Seven quantum particles joined as a network of 8 bonds: bounds from springs

Seven distinguishable particles of mass 1 move in the three-dimensional continuum at zero total momentum. They are bonded along 12, 14, 15, 23, 24, 25, 26, 27, and H = Σpᵢ²/2mᵢ + Σ_bonds v(r), with ħ = 1. Bound the ground-state energy E for v = −1/r and v = r.

Bounds are rounded outwards (lower ones down, upper ones up), and the constants in their formulas in the safe direction. Percentages come from the printed numbers.

If the kinetic energy is at least Σap², with each p conjugate to its bond, then E is at least the sum of the lowest levels e(a) of ap² + v. The naive split divides each particle's 1/2m equally among its bonds. Any springs kr²/2 on the bonds give a split that wastes nothing: if their ground state has ⟨r²⟩ = (3/2)D on a bond, then a = kD²/2 and p = Σₗ⟨rₗ·r⟩pₗ/⟨r²⟩ (optimized Hall–Post). In the tables D, a and e are rounded down in turn, and sums count each bond of a row. For k = 1 the normal modes' z = ω² solve (z − 1)³(z − 2)(z − 4)(z − 7) = 0, and are 1, 1, 1, 2, 4, 7, so Σω = ΣD ≈ 9.060.
bonds | naive a | D | a
12 | 1/6 + 1/12 = 1/4 | 0.94095 | 0.44269
14, 15 | 1/6 + 1/4 = 5/12 | 1.10355 | 0.60891
23, 26, 27 | 1/12 + 1/2 = 7/12 | 1.27429 | 0.81190
24, 25 | 1/12 + 1/4 = 1/3 | 1.04451 | 0.54550

For v = −1/r, scaling gives e(a) = −0.25/a. The best springs obey k ∝ 1/D^(3/2), solved by iteration (0.06 s) and rounded.
bond | naive e | e at k = 1 | tuned k | D | a | e
12 | −1.0000 | −0.5648 | 1 | 1.0282 | 0.5285 | −0.4731
14 (×2) | −0.6000 | −0.4106 | 0.75 | 1.2433 | 0.5796 | −0.4314
23 (×3) | −0.4286 | −0.3080 | 0.32 | 2.1931 | 0.7695 | −0.3249
24 (×2) | −0.7500 | −0.4583 | 0.8 | 1.1907 | 0.5671 | −0.4409
Summing over bonds gives E ≥ −4.9858 (naive), −3.2266 (k = 1) and −3.1924 (tuned k). Parabolas α + 0.075 kr²/2 that touch v lie above it, so envelope theory gives Σα + (3/2)Σω ≤ −4.2545 + 10.3558 × √0.075, and E ≤ −1.4184. A Gaussian with variances sD has ⟨H⟩ ≤ 2.5890/s − 5.2966/√s, so E ≤ −2.7089 at s = 0.956. Write it as exp(−ρ²/4s). Any function of this hyperradius ρ sees at most −0.57534∇² − 21.519/ρ in 18 dimensions, the operator that reproduces those terms, so E ≤ −2.7849.
Thus −3.1924 ≤ E ≤ −2.7849. Relative to the best upper bound, the three splits fall short by 79%, 16% and 15%, and the envelope misses by 49%. Tuning the springs closes 8% of the gap left at k = 1.

For v = r, scaling gives e(a) ≥ 2.3381 a^(1/3). The best springs obey k ∝ 1/√D, solved by iteration (0.06 s) and rounded.
bond | naive e | e at k = 1 | tuned k | D | a | e
12 | 1.472 | 1.78195 | 1 | 0.96289 | 0.46357 | 1.80954
14 (×2) | 1.746 | 1.98174 | 0.92 | 1.14230 | 0.60023 | 1.97228
23 (×3) | 1.953 | 2.18120 | 0.83 | 1.39368 | 0.80607 | 2.17597
24 (×2) | 1.621 | 1.91041 | 0.94 | 1.08080 | 0.54902 | 1.91451
Summing over bonds gives E ≥ 14.065 (naive), 16.10985 (k = 1) and 16.11103 (tuned k). Parabolas α + 0.784 kr²/2 that touch v lie above it, so envelope theory gives Σα + (3/2)Σω ≤ 5.687 + 12.851 × √0.784, and E ≤ 17.066. A Gaussian with variances sD has ⟨H⟩ ≤ 3.2127/s + 13.947 √s, so E ≤ 16.158 at s = 0.597. Functions of its hyperradius see at most −0.71394∇² + 3.3333 ρ in 18 dimensions, so E ≤ 16.148.
Thus 16.11103 ≤ E ≤ 16.148. Relative to the best upper bound, the three splits fall short by 13%, 0.24% and 0.23%, and the envelope misses by 5.7%. Tuning the springs closes 3% of the gap left at k = 1.